32 particles with the inverse-cube repulsion 1/r³ in a periodic 2D cell

32 identical classical particles lie in a periodic cell of area 32, which is a 1 : √3 rectangle. They and their images interact by v(r) = 1/r³. Enclose e₀, the least value of the energy per particle e.

Bounds, including the one on the difference from the infinite crystal, are rounded outwards (lower ones down, upper ones up). Gaps come from the printed bounds.

The edges are 4.298, 7.445, and the wave exp(2πik·x) with indices (n₁ n₂) has k² = q/55.426, where q = 3n₁² + n₂². Take Ewald's split v = s + w with s = ∫ exp(−τr²) τ^(1/2) dτ/Γ(3/2) over τ > π, and let a hat denote the Fourier transform. Then e = b + ½ Σ s(r) + ½ Σ m ŵ(k). The first sum is over a particle's partners and images, averaged over particles, and the second over k ≠ 0, with m = |Σ exp(2πik·x)|²/1024. The constant is b = [ŵ(0) − w(0)]/2 = 4.1887902. Both sums are nonnegative, so e₀ ≥ 4.188.

A Bravais lattice fits if its reciprocal basis has integer indices with determinant ±32. The best found are:
basis | q | first three r (partners) | ½ Σ s | ½ Σ m ŵ | e, at most
(4 4) (0 8) | 64, 64 | 1.075 (6), 1.861 (6), 2.149 (6) | 0.1552408 | 0.1023416 | 4.446373
(4 3) (0 8) | 57, 64 | 1.014 (2), 1.075 (2), 1.148 (2) | 0.16612 | 0.10803 | 4.4630
(1 7) (4 −4) | 52, 64 | 0.969 (2), 1.075 (2), 1.231 (2) | 0.1929 | 0.1219 | 4.5036
(4 −2) (2 7) | 52, 61 | 0.969 (2), 1.049 (2), 1.295 (2) | 0.2004 | 0.1260 | 4.5152
None of 304 numerical descents beats the first.

Following Delsarte and Yudin, move a function g(x) = Σ g_k cos(2πk·x)/32 from the first sum to the second. Both stay nonnegative if g lies below s summed over images and g_k ≥ −ŵ(k), and the bound rises by [g₀ − g(0)]/2. Linear programs find g, and Taylor bounds on boxes prove the inequality. Gaps are relative to the 0.258 between b and the upper bound. Unused waves have g_k = 0, so their ½ Σ m ŵ is dropped, which is listed for the best trial on the same scale. The relaxed (dual) optimum can give an unused wave an impossible m ≤ −0.002, and the first with k² < 5.5 is named.
q up to | waves | lower bound | gap | dropped | violated | seconds
16 | 32 | 4.213 | 90% | 40% | m(1 4) = −0.31 | 0.1
37 | 70 | 4.317 | 50% | 40% | m(1 6) = −0.26 | 0.2
61 | 110 | 4.343 | 40% | 40% | m(4 5) = −0.049 | 0.4
124 | 230 | 4.446335 | 0.015% | under 0.1% | – | 1.9 (second of two passes)
183 | 332 | 4.446341 | 0.012% | under 0.1% | – | 1.0
279 | 510 | 4.446356 | 0.0066% | under 0.1% | – | 0.95
So 4.446356 ≤ e₀ ≤ 4.446373. The smallest gaps also reflect the solver's tolerance, which tightens from row to row.

Some waves of the best certificate, with m averaged over those related by symmetry (uncertified; 0 means zero within the solvers' tolerance):
indices | number | q | k | ŵ | ŵ + g_k | m, relaxed | m, trial
(0 1) | 2 | 1 | 0.134 | 7.97 | 8.61 | 0 | 0
(1 0) | 2 | 3 | 0.233 | 5.46 | 5.99 | 0 | 0
(0 2) | 2 | 4 | 0.269 | 4.71 | 5.20 | 0 | 0
(2 6) | 4 | 48 | 0.931 | 0.105 | 0.016 | 0 | 0
(4 0) | 2 | 48 | 0.931 | 0.105 | 0.0044 | 0 | 0
(0 7) | 2 | 49 | 0.940 | 0.0975 | 0.0078 | 0 | 0
(4 1) | 4 | 49 | 0.940 | 0.0975 | 0.0031 | 0 | 0
(1 7) | 4 | 52 | 0.969 | 0.0787 | 0.0054 | 0 | 0
(3 5) | 4 | 52 | 0.969 | 0.0787 | 0.00045 | 0 | 0
(4 2) | 4 | 52 | 0.969 | 0.0787 | 4.1×10⁻⁵ | 0 | 0
(4 3) | 4 | 57 | 1.014 | 0.0554 | 1.2×10⁻⁵ | 0 | 0
(2 7) | 4 | 61 | 1.049 | 0.0419 | 1.4×10⁻⁵ | 0 | 0
(3 6) | 4 | 63 | 1.066 | 0.0365 | 1.5×10⁻⁵ | 0 | 0
(0 8) | 2 | 64 | 1.075 | 0.0341 | 0 | 1 | 1
(4 4) | 4 | 64 | 1.075 | 0.0341 | 0 | 1 | 1
(1 8) | 4 | 67 | 1.099 | 0.0278 | 1.2×10⁻⁵ | 0 | 0
(4 5) | 4 | 73 | 1.148 | 0.0185 | 1.2×10⁻⁵ | 0 | 0
(5 0) | 2 | 75 | 1.163 | 0.0162 | 4.5×10⁻⁵ | 0 | 0
(2 8) | 4 | 76 | 1.171 | 0.0151 | 0.0064 | 0 | 0
(3 7) | 4 | 76 | 1.171 | 0.0151 | 0.0057 | 0 | 0

The infinite triangular crystal has e = 4.446373. The trial matches that, and nothing in this cell is more than 1.7×10⁻⁵ lower.